Error bounds on the dipole moment μ_z of thioacetamide

Thioacetamide, C₂H₅NS, has the SMILES CC(N)=S, whose order numbers its heavy atoms. The conformer taken has these (x, y, z) in Å and their images under x → −x: C1 (0, −0.55, 0.96), C2 (0, 0.58, −0.04), N3 (0, 0.19, −1.33), S4 (0, 2.15, 0.39), H on C1 (0, −1.54, 0.48), H on C1 (−0.88, −0.47, 1.60), H on N3 (0, −0.78, −1.60), H on N3 (0, 0.89, −2.06). Ĥ is the Coulomb Hamiltonian of 24 electrons (16 more are frozen) in 14 orbitals: 8a′² 9a′² 10a′² 11a′² 12a′² 13a′² 2a″² 14a′² 3a″² 15a′² 4a″² 16a′² of Hartree–Fock (RHF) in cc-pVDZ, and the lowest 2 of the 9 virtual combinations closest to the STO-3G space. Its rounded integrals define a finite-basis problem, not the continuum one. Energies are in mEh, with totals counted from E(RHF) = −530.640 Eh. The Fock levels are 8a′ −1266 (52% on N3), 9a′ −1043 (27% on C1), 10a′ −951 (35% on S4), 11a′ −790 (39% on N3), 12a′ −728 (51% on N3), 13a′ −628 (33% on C1), 2a″ −605 (42% on C1), 14a′ −563 (45% on C1), 3a″ −505 (57% on N3), 15a′ −494 (57% on S4), 4a″ −329 (72% on S4), 16a′ −316 (94% on S4), 5a″ 212 (60% on C2) and 17a′ 490 (39% on S4). Percentages are uncertified weights of orbitals on atoms and, below, of vectors in excitations i → a of the RHF determinant (only the largest are listed).

ψ is the lowest of 1665 ¹A′ states (in Cs), and A is the dipole moment μ_z, Σqz over all charges q, about the centre of nuclear charge (in D). Operators are projected on these states. Enclose ⟨A⟩ in ψ from the means E, a and standard deviations σ, Δ of Ĥ, A in trial states φ: the normalized Møller–Plesset wavefunctions through a given order. A sharp floor under the second level may be used. Bounds are rounded outwards. Widths are taken from the printed bounds; other table entries, intermediate steps and diagnostics use unrounded values.

As an exception, ratios quoted in the text come from the printed numbers. Bounds on sin θ and the margin after ± are rounded up, and the worst-case cos θ down.

The one-electron matrix of A has the rounded eigenvalues −6.93, −5.88, −4.24, −2.93, −1.75, −1.53, −1.04, 0.3, 1.06, 1.6, 3.98, 6.68, 7.41, 8.93, and the frozen electrons add −10.05. Filling the unrounded ones from either end with 12 pairs gives A₋ = −31.4 ≤ A ≤ A₊ = 27. Shell by shell, RHF gives −10.047 (frozen electrons) + 2×4.946 (8a′) − 2×0.651 (9a′) − 2×1.662 (10a′) + 2×3.267 (11a′) + 2×5.750 (12a′) − 2×1.377 (13a′) − 2×3.521 (2a″) − 2×2.875 (14a′) + 2×2.598 (3a″) − 2×1.168 (15a′) + 2×0.075 (4a″) − 2×1.385 (16a′) ≈ −2.05. The determinant's Δ² = 2×2.05² (3a″ → 5a″) + 2×1.54² (4a″ → 5a″) + 2×1.14² (15a′ → 17a′) + 2×0.556² (12a′ → 17a′) + 2×0.377² (2a″ → 5a″) + … ≈ 4.11², and its σ² = 210² is 15% 15a′ 4a″ → 5a″ 17a′, 12% 4a″² → 5a″² and 7.9% 3a″² → 5a″². The second ¹A′ level (87% 4a″ → 5a″), rounded down, is β = 254. A verified Cholesky factorization of Ĥ − β plus a rank-one term proves that only ψ lies below it (this step needs the whole matrix, and is not timed below).

Write ψ = φ cos θ + χ sin θ, with χ ⊥ φ. Any admixture of levels above β adds to the spread of φ's energy, so (Temple, Eckart) tan θ ≤ σ/(β − E), which for order 1 is 57.60/(254 + 29.4): at worst, sin θ = 0.1992 and cos θ = 0.9799. If B ⪰ 0 has mean b in φ, Cauchy–Schwarz gives ⟨B⟩ ≥ ⟨ψ|B|φ⟩²/b ≥ (b cos θ − Δ sin θ)²/b for a positive bracket (Weinhold). Here a = −2.04 and Δ = 3.963. For B = A + 31.4 the bracket is 29.36×0.9799 − 3.963×0.1992 = 27.98, so ⟨A⟩ ≥ −31.4 + 27.98²/29.36 ≈ −4.8. For B = 27 − A the bracket is 29.04×0.9799 − 3.963×0.1992 = 27.67, so ⟨A⟩ ≤ 27 − 27.67²/29.04 ≈ 0.7. Without Δ, the bound a ± (A₊ − A₋) sin θ = −2.04 ± 11.7 is 4.3 times as wide.

The same steps for each trial state, with the milliseconds taken to find it, give:
φ | dimension | ms | E | σ | a | Δ | sin θ ≤ | lower | upper
RHF | 1 | <0.1 | 0.0 | 210 | −2.05 | 4.11 | 0.638 | −17.8 | 13.6
order 1 | 169 | 2 | −29.4 | 57.6 | −2.04 | 3.96 | 0.200 | −4.8 | 0.7
order 2 | 1665 | 4 | −32.0 | 20.8 | −2.03 | 3.96 | 0.0726 | −2.8 | −1.3
order 3 | 1665 | 5 | −32.4 | 8.93 | −2.03 | 3.95 | 0.0312 | −2.31 | −1.75
order 4 | 1665 | 6 | −32.5 | 4.11 | −2.03 | 3.94 | 0.0144 | −2.15 | −1.91
order 6 | 1665 | 8 | −32.5 | 0.950 | −2.023 | 3.94 | 0.00332 | −2.050 | −1.996
order 8 | 1665 | 10 | −32.5 | 0.227 | −2.020 | 3.93 | 0.000794 | −2.027 | −2.013

The RHF value, −2.0519, is first excluded by order 6, and order 8 proves that correlation in this space raises ⟨A⟩ by 0.024 to 0.039 D. ⟨A⟩ is negative, as order 2 is the first to prove. The width at order 8 is 42% of 0.0333, the distance from RHF's −2.0519 to the uncertified true −2.0186.

Diagonalization (uncertified) gives E₀ = −32.55 and ⟨A⟩ = −2.0186, and locates the slack. For some of the trial states, the table compares the bound on sin θ that an exact E₀ would allow with the true value, and then shows what the error χ is made of and how much it changes ⟨A⟩:
φ | E − E₀ | Eckart's √((E − E₀)/(β − E₀)) | true sin θ | χ | cosine of χ and (A − a)φ | linear term, sin 2θ ⟨χ, Aφ⟩ | ⟨A⟩ − a
order 1 | 3.2 | 0.11 | 0.072 | 57% singles | 0.040 | 0.023 | 0.025
order 2 | 0.56 | 0.045 | 0.034 | 59% singles | 0.031 | 0.0084 | 0.0091
order 3 | 0.12 | 0.021 | 0.017 | 63% singles | 0.10 | 0.013 | 0.013
order 4 | 0.028 | 0.0099 | 0.0083 | 64% singles | 0.16 | 0.011 | 0.011
order 6 | 0.0016 | 0.0024 | 0.0020 | 63% singles | 0.28 | 0.0045 | 0.0045

At order 2, the bound on sin θ is 2.1 times the truth: it allows for an error only 287 above E₀, while the root-mean-square excitation is 616.

With order 8's sin θ ≤ 0.000794, other observables are bounded too:
observable | range | RHF | a | Δ | lower | upper
spatial extent, Σr² over the 24 active electrons, about the centre of nuclear charge (in a₀²) | [238.3, 301.7] | 278.937 | 278.603 | 8.74 | 278.588 | 278.617
kinetic energy, ½Σp² over the 24 active electrons (in Eh) | [35.99, 44.33] | 36.8934 | 36.9113 | 1.15 | 36.9095 | 36.9132

Varying C2–N3 (moving its two sides rigidly), with new orbitals, order 8 gives:
C2–N3 | β − E | σ | sin θ ≤ | range | a | Δ | lower | upper
1.20 Å | 308 | 0.128 | 0.000417 | [−27.4, 28.8] | −2.7137 | 4.52 | −2.7175 | −2.7099
1.35 Å | 287 | 0.227 | 0.000794 | [−31.4, 27] | −2.020 | 3.93 | −2.027 | −2.013
1.60 Å | 255 | 0.458 | 0.00180 | [−31.2, 32.4] | −1.010 | 5.08 | −1.028 | −0.991
1.80 Å | 213 | 1.73 | 0.00812 | [−34.2, 33.1] | −0.19 | 5.32 | −0.28 | −0.10
2.20 Å | 137 | 30.1 | 0.215 | [−39.6, 35] | 1.1 | 5.70 | −3.2 | 5.0

So ⟨A⟩ rises at each step up to 1.80 Å.